Certifying the spin gap of the dianion of isobenzofulvene in the Hubbard model

The neutral parent is C₁₀H₈, with the SMILES C=C1C=C2C=CC=CC2=C1. Its 10 carbons, numbered in that order, have one π orbital each, and the 11 bonds are 1–2–…–10, 2–10 and 4–9. The Hamiltonian is H = −t Σ hᵢⱼ + U Σ nᵢ↑nᵢ↓, where hᵢⱼ = Σσ (c†ᵢσ cⱼσ + h.c.) hops along a bond. Here t = 1 and U = 1, so energies are in units of t.

For 12 π electrons in this finite lattice model, E(S) is the lowest energy with total spin S. Which spin lies lowest, and by how much?

Bounds are rounded outwards (lower ones down, upper ones up). Gaps and percentages come from the rounded numbers.

The Hückel levels are −2.364, −1.669, −1.194, −1, −0.295, 0.133, 1, 1.295, 1.900 and 2.194, so 12 free electrons close a shell below a gap of 0.867. Atom by atom, the frontier orbitals are (0.74, −0.10, −0.36, 0.15, 0.20, −0.17, −0.17, 0.20, 0.15, −0.36) at 0.133 and (0.27, −0.27, 0, 0.27, −0.53, 0.27, 0.27, −0.53, 0.27, 0) at 1. The table has the first four of the five possible spins.

S | multiplets | free electrons | E(S) ≤ (Lanczos vector)
0 | 13,860 | −12.78 | −9.237
1 | 20,790 | −11.91 | −8.594
2 | 8,250 | −10.32 | −7.247
3 | 1,155 | −7.42 | −4.808

The trial states suggest Δ = E(1) − E(0) ≈ 0.643, but a positive lower bound on Δ needs a lower bound on E(1) above −9.237. We minimize ⟨H⟩ over moments for which ⟨A†B⟩ is a positive semidefinite matrix, and verify the dual solution in interval arithmetic. The sector enters as ⟨A†Z⟩ = 0 for Z = Σnᵢ − 12 and the total Sᶻ − S and S⁺, which annihilate a multiplet's top state. Moments are averaged over the symmetry (3↔10, 4↔9, 5↔8, 6↔7). Rung 0 draws A and B from 1, cᵢσ, nᵢ, nᵢ↑nᵢ↓, cᵢ↑cᵢ↓ and the spins Sᵢ, and each later rung adds a family, all together with adjoints, spin-rotated images and i ↔ j.

rung | added | moments | seconds | E(0) ≥ | E(1) ≥ | Δ ≥ | Δ ≤
0 | – | 183 and 331 | 0.3 | −10.777 | −9.910 | −0.673 | 2.183
1 | nᵢ↓cᵢ↑ on the 10 atoms | 254 and 473 | 0.5 | −9.357 | −8.759 | 0.478 | 0.763
2 | Sᶻᵢcⱼ↑ + S⁻ᵢcⱼ↓ on the 11 bonds | 537 and 1061 | 2.2 | −9.291 | −8.670 | 0.567 | 0.697
3 | Sᶻᵢcₖ↑ + S⁻ᵢcₖ↓ on the 15 pairs i, k two bonds apart | 1199 and 2537 | 18 | −9.268 | −8.645 | 0.592 | 0.674
4 | c†ⱼ↓cᵢ↑cᵢ↓ on the 11 bonds | 1842 and 3881 | 47 | −9.265 | −8.635 | 0.602 | 0.671

Rung 1 is the first to prove Δ > 0, and the last bracket is 11% as wide as the expected gap. For the other spins, rung 0 without the condition on S⁺ gives E(S) ≥ −8.320 for all S ≥ 2. So the ground state is a singlet, and these bounds put every other spin at least 0.602 higher. The differences of each rung's two lower bounds, 0.598, 0.621, 0.623 and 0.630 from rung 1 on, are only estimates. At rung 2, a rotation-invariant mixture with only ⟨S²⟩ ≥ 2 has 537 moments and gives E(1) ≥ −9.291, a loss of 0.621. Keeping Sᶻ = 1 but dropping the condition on S⁺ gives −8.670, with no loss at these digits.

Some uncertified moments at rung 4, beside the symmetry-averaged trial states', are:

moment | S = 0, optimum | S = 0, trial | S = 1, optimum | S = 1, trial
⟨Sᶻ₁⟩ | 0.000 | 0.000 | 0.339 | 0.351
⟨Sᶻ₂⟩ | 0.000 | 0.000 | 0.029 | 0.027
⟨Sᶻ₃⟩ | 0.000 | 0.000 | 0.065 | 0.061
⟨Sᶻ₄⟩ | 0.000 | 0.000 | 0.039 | 0.036
⟨Sᶻ₅⟩ | 0.000 | 0.000 | 0.170 | 0.178
⟨Sᶻ₆⟩ | 0.000 | 0.000 | 0.042 | 0.036
⟨h₁₂⟩ | 1.200 | 1.198 | 1.030 | 1.018
⟨h₂₃⟩ | 1.051 | 1.053 | 1.053 | 1.061
⟨h₃₄⟩ | 1.156 | 1.155 | 1.195 | 1.207
⟨h₄₅⟩ | 1.111 | 1.113 | 0.821 | 0.797
⟨h₄₉⟩ | 0.901 | 0.904 | 1.026 | 1.048
⟨h₅₆⟩ | 1.318 | 1.327 | 1.135 | 1.135
⟨h₆₇⟩ | 1.227 | 1.229 | 1.285 | 1.311
electrons per orbital at −0.295 | 1.981 | 1.987 | 1.964 | 1.988
electrons per orbital at 0.133 | 1.958 | 1.979 | 1.030 | 1.005
electrons per orbital at 1.000 | 0.047 | 0.030 | 0.964 | 1.001
electrons per orbital at 1.295 | 0.024 | 0.016 | 0.051 | 0.016

For other values of U the first rungs give these lower bounds on Δ.

U | E(0) ≤ | E(1) ≤ | difference | rung 1 | rung 2 | rung 3
2 | −5.993 | −5.531 | 0.462 | −0.005 | 0.257 | 0.314
4 | −0.268 | −0.016 | 0.252 | −0.784 | −0.193 | −0.107
8 | 9.418 | 9.538 | 0.120 | −1.570 | −0.595 | −0.483
16 | 26.568 | 26.624 | 0.056 | −2.064 | −0.846 | −0.687